Sums of squares for a spin-½ chain with XYY, YYX, XZ and ZX terms

Each site n ∈ ℤ has a spin ½, with Pauli matrices Xₙ, Yₙ, Zₙ, and

H = Σₙ [XₙYₙ₊₁Yₙ₊₂ + YₙYₙ₊₁Xₙ₊₂ + 0.5 (XₙZₙ₊₁ + ZₙXₙ₊₁)].

Bound the ground-state energy per site, e, by writing H as a constant plus squares.

Bounds are rounded outwards (lower ones down, upper ones up). Gaps come from the printed numbers.

Term by term, e ≥ −3. Anticommuting terms do better, with a term shared among its translates where that helps: (0.5X₁Y₂Y₃ + 0.5X₁Z₂ + 0.5X₂Y₃Y₄)² = 0.75 and (0.5Y₁Y₂X₃ + 0.5Y₂Y₃X₄ + 0.5Z₃X₄)² = 0.75, so e ≥ −√0.75 − √0.75 ≥ −1.733.

A square A†A has a nonnegative mean, and a Pauli string's lies in [−1, 1]. Write ≃ for equality once summed over translates.
A = 7Y₁ + 11Y₂X₃ + 7iZ₃X₄ − 6iY₂Y₃X₄ has A†A = 255 + 132Z₃X₄ + 154Y₁Y₂X₃ + 154Y₂Y₃X₄ ≃ 255 + 132Z₁X₂ + 308Y₁Y₂X₃.
B = Y₁ − 4iX₁X₂ + 6Y₂X₃ − 3iY₂Y₃X₄ has B†B = 62 − 8Z₁X₂ + 36Z₃X₄ − 48X₁Z₂X₃ + 12Y₁Y₂X₃ ≃ 62 + 28Z₁X₂ − 48X₁Z₂X₃ + 12Y₁Y₂X₃.
C = 7 + 2X₂Z₃ + 2X₃Z₄ + 2X₁Y₂Y₃ + 2X₂Y₃Y₄ + 4X₃Y₄Y₅ has C†C = 81 + 28X₂Z₃ + 28X₃Z₄ + 28X₁Y₂Y₃ + 8X₁Z₂X₃ + 28X₂Y₃Y₄ + 8X₂Z₃X₄ + 56X₃Y₄Y₅ ≃ 81 + 56X₁Z₂ + 112X₁Y₂Y₃ + 16X₁Z₂X₃.
The summand of H is then ≃ 0.00313 A†A + 0.003 B†B + 0.0089 C†C − 1.70505 + 0.0016 X₁Z₂ + 0.00284 Z₁X₂ + 0.0032 X₁Y₂Y₃ + 0.0016 X₁Z₂X₃ − 0.00004 Y₁Y₂X₃, so e ≥ −1.71433, after subtracting the sizes of the leftover strings.

Matrix-product states of bond dimension χ give e ≤ −1.447 (χ = 2), −1.476 (χ = 4) and −1.479 (χ = 8 to 32). From its unrounded means, the best has ⟨A†A⟩ = 39, ⟨B†B⟩ = 8.1 and ⟨C†C⟩ = 9.3. With their weights these contribute 0.122 + 0.024 + 0.083 = 0.229 to its excess of about 0.235 over −1.71433, and the leftover strings the rest. The best product state found has −0.843, which puts the correlation energy at about 0.636. Gaps to −1.479 below are fractions of that.

A semidefinite program finds the best squares built from all strings, of limited length, in a window of sites, with leftover terms of H bounded by their size:

most factors | most sites spanned | window | strings | e ≥ | gap | time
1 | 1 | 4 | 13 | −3 | 239% | 0.01 s
1 | 1 | 12 | 37 | −3 | 239% | 0.02 s
2 | 2 | 4 | 40 | −1.724 | 39% | 0.03 s
2 | 2 | 10 | 112 | −1.691 | 33% | 0.3 s
2 | 3 | 6 | 100 | −1.558 | 12% | 0.2 s
3 | 3 | 4 | 112 | −1.623 | 23% | 0.1 s
3 | 3 | 6 | 208 | −1.523 | 6.9% | 2 s
2 | 3 | 10 | 184 | −1.540 | 9.6% | 2 s

So −1.523 ≤ e ≤ −1.479. The lower bound comes from the row (3, 3, 6), by a separate certificate that is not printed. The row (2, 3, 6) falls from −1.558 to −1.619 when the squares may not use Yₙ anywhere, −1.586 without XₙYₙ₊₁, −1.586 without YₙXₙ₊₁, −1.575 without Xₙ, −1.573 without XₙZₙ₊₁, −1.573 without ZₙXₙ₊₁, −1.566 without ZₙYₙ₊₁ and −1.566 without YₙZₙ₊₁. Other strings, which it uses no more than these, were not tested.

uncertified mean | best row's optimum | trial state
XₙYₙ₊₁Yₙ₊₂ | −0.512 | −0.474
YₙYₙ₊₁Xₙ₊₂ | −0.512 | −0.474
XₙZₙ₊₁ | −0.498 | −0.530
ZₙXₙ₊₁ | −0.498 | −0.530
XₙZₙ₊₁Xₙ₊₂ | 0.629 | 0.695